Partition function of an Ising antiferromagnet on the Frucht graph

Spins σ = ±1 on sites a to l have H = −ΣJσσ′ over 18 bonds.
J = −1: ab, ag, ah, bc, bh, cd, ci, de, dj, ef, ej, fg, fk, gk, hl, ij, il, kl
Bound ln Z at kT = 2.

Bounds are rounded outwards (lower ones down, upper ones up), and the gaps between them come from the printed numbers.

As a trial state, keep only the tree ab, ag, bc, cd, dj, ef, fk, hl, ij, il, kl. Correlations multiply along it, with t = tanh(1/2) = 0.4621, so the other bonds' J⟨σσ⟩ are: ah via bcdjil, t⁷; bh via cdjil, −t⁶; ci via dj, t³; de via jilkf, −t⁶; ej via fkli, t⁵; fg via klijdcba, t⁹; gk via abcdjil, −t⁸. Gibbs–Bogoliubov adds (t³ + t⁵ − 2t⁶ + t⁷ − t⁸ + t⁹)/T to 12 ln 2 + 11 ln cosh(1/2), so ln Z ≥ 9.690. Retuning the tree's correlations gives 9.708, with ij moving most, to −0.58.

If a random tree contains each bond with probability ρ, then H is the mean of tree models with couplings J/ρ, and convexity bounds ln Z from above. With the two trees
ab, ag, ah, cd, ci, dj, ef, ej, fg, gk, hl
ah, bc, bh, ci, de, dj, fg, fk, ij, il, kl
equally likely, ln Z ≤ 12 ln 2 + 7 ln cosh(1) + 4 ln cosh(1/2) ≤ 11.835. Over all 6,235 spanning trees, ρ is the effective resistance: it runs from about 0.54 on dj to about 0.73 on ef. The unrounded values give 11.668.

Any n sites can hold Σρ ≤ n − 1, and within that limit the best ρ evens out |J|/ρ. The densest part is the whole graph, with Σ|J| = 18 for eleven tree bonds. So ln Z ≤ 12 ln 2 + 11 ln cosh(9/11) ≤ 11.650, whatever the signs.

Splitting Z by the relative signs of some spins merges them into one, which feels the sum of their fields. Each line bounds one branch's ln Z with its own best ρ, after any constant ΣJσσ′/T among the merged spins.
a = b: field −c − g − 2h; −1/2 + 11 ln 2 + ln cosh(1) + 9 ln cosh(5/6) ≤ 10.378
a = −b: field c − g; 1/2 + 11 ln 2 + 9 ln cosh(7/9) + ln cosh(1/2) ≤ 10.730
a = b = d: field −2c − e − g − 2h − j; −1/2 + 10 ln 2 + 2 ln cosh(1) + 7 ln cosh(13/14) ≤ 9.963
a = b = −d: field e − g − 2h + j; −1/2 + 10 ln 2 + ln cosh(1) + 7 ln cosh(6/7) + ln cosh(1/2) ≤ 9.293
a = −b = d: field −e − g − j; 1/2 + 10 ln 2 + 5 ln cosh(4/5) + 2 ln cosh(3/4) + 2 ln cosh(1/2) ≤ 9.643
a = −b = −d: field 2c + e − g + j; 1/2 + 10 ln 2 + ln cosh(1) + 7 ln cosh(6/7) + ln cosh(1/2) ≤ 10.293
a = b = d = j: field −2c − 2e − g − 2h − i; −1 + 9 ln 2 + 8 ln cosh(1) ≤ 8.7086
a = b = d = −j: field −2c − g − 2h + i; 9 ln 2 + 4 ln cosh(1) + 3 ln cosh(5/6) + ln cosh(1/2) ≤ 9.0332
a = b = −d = j: field −g − 2h − i; 9 ln 2 + ln cosh(1) + 5 ln cosh(4/5) + 2 ln cosh(1/2) ≤ 8.3662
a = b = −d = −j: field 2e − g − 2h + i; −1 + 9 ln 2 + 2 ln cosh(1) + 5 ln cosh(9/10) + ln cosh(1/2) ≤ 8.0252
a = −b = d = j: field −2e − g − i; 9 ln 2 + ln cosh(1) + 3 ln cosh(5/6) + 2 ln cosh(3/4) + 2 ln cosh(1/2) ≤ 8.3685
a = −b = d = −j: field −g + i; 1 + 9 ln 2 + 2 ln cosh(3/4) + 3 ln cosh(2/3) + 3 ln cosh(1/2) ≤ 8.7377
a = −b = −d = j: field 2c − g − i; 1 + 9 ln 2 + 2 ln cosh(1) + 4 ln cosh(3/4) + 2 ln cosh(1/2) ≤ 9.3792
a = −b = −d = −j: field 2c + 2e − g + i; 9 ln 2 + 3 ln cosh(1) + 4 ln cosh(7/8) + ln cosh(1/2) ≤ 9.0281
The table sums Z over these branches and those of further splits, giving each its own retuned tree for the lower bound. The spins are picked greedily for the upper bound, in an untimed search. Gaps are relative to ln Z − 12 ln 2, which by enumeration is 1.855.
spins merged | ln Z ≥ | ln Z ≤ | gap | time
ab | 9.798 | 11.263 | 79% | 0.1 s
abd | 9.859 | 11.252 | 75% | 0.2 s
abdj | 9.987 | 10.869 | 48% | 0.3 s
abdjc | 10.025 | 10.707 | 37% | 0.5 s
abdjcf | 10.100 | 10.636 | 29% | 0.8 s
abdjcfg | 10.143 | 10.314 | 9.2% | 0.8 s
abdjcfgl | 10.173 | 10.174 | 0.054% | 0.3 s

Of three rings of 3 bonds, all are frustrated; of one ring of 4 bonds, none is frustrated. Enumeration gives the levels −12 (×2), −10 (×34), −8 (×134), −6 (×300), … and ln Z = 10.173. Bethe's choice ρ = 1 gives 10.480, which the bounds already show to be too high. At other temperatures, without branching, ln Z is bounded as follows.
T | tree ≥ | exact | reweighted ≤
8 | 8.40 | 8.45 | 8.55
4 | 8.66 | 8.83 | 9.22
1 | 13.68 | 14.30 | 19.11
1/2 | 24.81 | 24.98 | 36.71